Temple and Schur bounds for Ni₄ as a cubane

All 4 sites are Ni²⁺ (s = 1). H = Σ J Sᵢ·Sⱼ over 6 bonds (model values, cm⁻¹):
J = 16 on 1–2
J = 12 on 1–3, 2–3, 2–4, 3–4
J = 8 on 1–4
Bound E(S), the lowest energy of total spin S, and find the ground state's spin.

Bounds are rounded outwards (lower ones down, upper ones up), and the squared elements w and the terms of Schur's sum are rounded up. Errors and differences come from the printed numbers.

With S(…) summing spins, H is H₀ = 8 S₁·S₄ + 12 S(1,4)·S₃ + 12 S(1,3,4)·S₂ plus V = 4 S₁·S₂. If S(1,4) and S(1,3,4) have spins a and b, H₀ has Kambe's levels ε = −2 a(a+1) + 6 S(S+1) − 40. Also 4 S₁·S₂ ≥ −4×1×(1 + 1) = −8.

By Weyl, a sector's nth level is at least its nth ε − 8; ρ is this bound for n = 2. Its first Kambe state has ⟨H⟩ = η ≥ E, where each bond of V adds J × projection factors × the dot product of the groups it joins. V's squared elements w to other states follow from 6j symbols, and only nonzero ones are listed. Temple gives E ≥ η − Σw/(ρ − η) if η < ρ. The Schur complement gives E ≥ L if L < ρ and Σ w/(ε − 8 − L) ≤ η − L.

S = 0, 3 multiplets: (a, b) = (2, 1) at ε = −52, (1, 1) at −44, (0, 1) at −40.
  η = −52 + 4×(3/4)×(−2) = −58, and ρ = −52.
  To (1, 1) at −44: w = 4²×5/12 < 6.667
  Temple: E ≥ −58 − 6.667/6 ≥ −59.112.
  Schur: L = −58.959 works, as 6.667/6.959 ≤ 0.9581 ≤ 0.959.

S = 1, 6 multiplets: (a, b) = (2, 1) at ε = −40, (2, 2) at −40, (1, 0) at −32, (1, 1) at −32, …
  η = −40 + 4×(3/4)×(−1) = −43. The lowest ε is degenerate, so Weyl's E ≥ −48 stands.

Diagonalization certifies −58.5831 ≤ E(0) ≤ −58.5830. Errors from that upper end, relative to η − E ≈ −58 + 58.583 = 0.583, with Schur and Ritz keeping the lowest Kambe states exactly:
  Weyl: ≥ −60 (243%)
  Temple: ≥ −59.112 (91%)
  1 state: ≥ −58.959 (64%), ≤ −58 (100%)
  2 states: ≥ −58.628 (7.7%), ≤ −58.531 (8.9%)
Second-order perturbation theory, −58 − 6.667/8 ≈ −58.833, is too low by 43% of η − E.

For other spins Weyl gives E(2) ≥ −24 from (2, 1), E(3) ≥ 12 from (2, 2), E(4) ≥ 60 from (2, 3). So S = 0 is lowest, by between −48 + 58.583 = 10.583 and −43 + 58.5831 = 15.5831 cm⁻¹.